The 0–0 Franck–Condon factor for ¹²⁰Sn³⁵Cl → ¹²⁰Sn³⁵Cl⁺

In the photoionization of ¹²⁰Sn³⁵Cl, each electronic state has a vibrational Hamiltonian H = −B d²/dρ² + V on ρ = r/rₑ > 0, where r is the bond length and z = 1 − 1/ρ. In cm⁻¹, for the reduced mass 27.073 u, without rotation or electron spin:

¹²⁰Sn³⁵Cl (²Π): rₑ = 2.366 Å, B = 0.1112, V = 284600z² − 361000z³ − 186000z⁴ − 1619000z⁵ + 20000000z⁶, fitted to CCSD(T)/def2-TZVPP energies from 2.17 to 2.72 Å.
¹²⁰Sn³⁵Cl⁺ (¹Σ⁺): rₑ = 2.26 Å, B = 0.1219, V = 389500z² − 440000z³ − 386000z⁴ − 1951000z⁵ + 28000000z⁶, fitted to CCSD(T)/def2-TZVPP energies from 2.07 to 2.58 Å.

Outside those ranges each V is only made to keep a single well. These rounded numbers define the problem. Use energy bounds to enclose q, the squared overlap in r of the two exact ground states. All claims are about this model, not about experiment.

Bounds, including any figure marked "at least", are rounded outwards (lower ones down, upper ones up), with Eckart's ε − L and α rounded up, and β − L down. Percentages, ratios and ⟨V⟩ (as ε less the kinetic energy) come from the printed numbers, but ε − L for several functions does not.

If a trial state has energy ε, and L ≤ E₀ and ε < β ≤ E₁, then Eckart's inequality limits its angle α from the ground state: sin²α ≤ (ε − L)/(β − L), in radians. A better L is Temple's, ε − σ²/(β − ε), where σ² is the energy variance. Kratzer's potential D(z − η)² supplies a first L, and β, through its levels D(1 − η)²(1 − g/n²), with g = D/B and n = v + ½ + √(g + ¼).

For ¹²⁰Sn³⁵Cl, V ≥ 224500(z − 0.00023)² − 0.06 (g = 2018900) gives L = 157.8, and V ≥ 224000z² gives β = 472.7. The state ρ^1597.96 exp(−1596ρ) has kinetic energy 0.1112·1596²/3194.92 = 88.6565 and ⟨V⟩ ≈ 88.9678, so ε ≤ 177.6243. Then sin²α ≤ 19.9/314.9, and α ≤ 0.255. Its energy variance is 24.70, so Temple's bound is L = 177.5405, which gives sin²α ≤ 0.0838/295.1 and α ≤ 0.0169. On a grid, uncertified, α = 0.0047.

For ¹²⁰Sn³⁵Cl⁺, V ≥ 315000z² (g = 2584100) gives L = 195.8, and V ≥ 316000(z − 0.0005)² − 1 gives β = 586.4. The state ρ^1785.85 exp(−1784ρ) has kinetic energy 0.1219·1784²/3570.7 = 108.6526 and ⟨V⟩ ≈ 108.9470, so ε ≤ 217.5996. Then sin²α ≤ 21.8/390.6, and α ≤ 0.239. Its energy variance is 26.14, so Temple's bound is L = 217.5287, which gives sin²α ≤ 0.0709/368.8 and α ≤ 0.0139. On a grid, uncertified, α = 0.0039.

In r the trial states decay as exp(−674.55621r) and exp(−789.38053r), and peak at 2.3689 and 2.2623 Å. With I(n, k) = Γ(n)/kⁿ their overlap is

I(3384.81, 1463.93674)/√(I(3196.92, 1349.11242)·I(3572.7, 1578.76106)) ≈ 0.40870 ≈ cos 1.14977.

Angles between states obey the triangle inequality, so with Temple's bounds the exact states are 1.14977 ± 0.0308 apart, and 0.144 ≤ q ≤ 0.191. The table's later rows mix in neighbouring powers of ρ, equally on both sides, and θ is the angle between the two trial states.

functions | L from | ε − L of ¹²⁰Sn³⁵Cl | α of ¹²⁰Sn³⁵Cl | ε − L of ¹²⁰Sn³⁵Cl⁺ | α of ¹²⁰Sn³⁵Cl⁺ | θ | q | width/0.167105 | time
1 | Kratzer | 19.9 | 0.255 | 21.8 | 0.239 | 1.1498 | [0.00, 0.63] | 377% | –
1 | Temple | 0.0838 | 0.0169 | 0.0709 | 0.0139 | 1.14977 | [0.144, 0.191] | 28% | 8 ms
3 | Temple | 0.0834 | 0.0169 | 0.0708 | 0.0139 | 1.14985 | [0.144, 0.191] | 28% | 10 ms
5 | Temple | 2.80×10⁻⁵ | 0.000309 | 1.67×10⁻⁵ | 0.000213 | 1.1496910 | [0.16670, 0.16749] | 0.47% | 20 ms
7 | Temple | 2.95×10⁻⁷ | 3.17×10⁻⁵ | 2.41×10⁻⁷ | 2.56×10⁻⁵ | 1.14968266 | [0.167055, 0.167142] | 0.052% | 20 ms
9 | Temple | 6.28×10⁻⁹ | 4.62×10⁻⁶ | 2.12×10⁻⁹ | 2.40×10⁻⁶ | 1.149682334 | [0.167093, 0.167105] | 0.0072% | 30 ms

Three functions gain almost nothing over one. From 1 to 9 functions the sum of Temple's two gaps shrinks 1.8×10⁷-fold, but that of the angles, which go as their square roots, only 4400-fold. In the last row ¹²⁰Sn³⁵Cl contributes 66% of the total. Harmonic states exp(−a(r − rₑ)²/2), with a₁ = 285.782 and a₂ = 349.973 Å⁻² and centres 0.106 Å apart, would give q = [2√(a₁a₂)/(a₁ + a₂)]·exp(−0.106²a₁a₂/(a₁ + a₂)) ≈ 0.16986, too high by at least 0.0027. In the Franck–Condon approximation, at least 83.2% of the transitions leave ¹²⁰Sn³⁵Cl⁺ vibrationally excited. The nine functions put the zero-point energies in [177.60120, 177.60121] and [217.57958, 217.57959], so it changes by an amount in [39.97837, 39.97839] cm⁻¹.

Gaps and ratios use the printed bounds unless stated. Intermediate decimals and uncertified values are each rounded from full precision.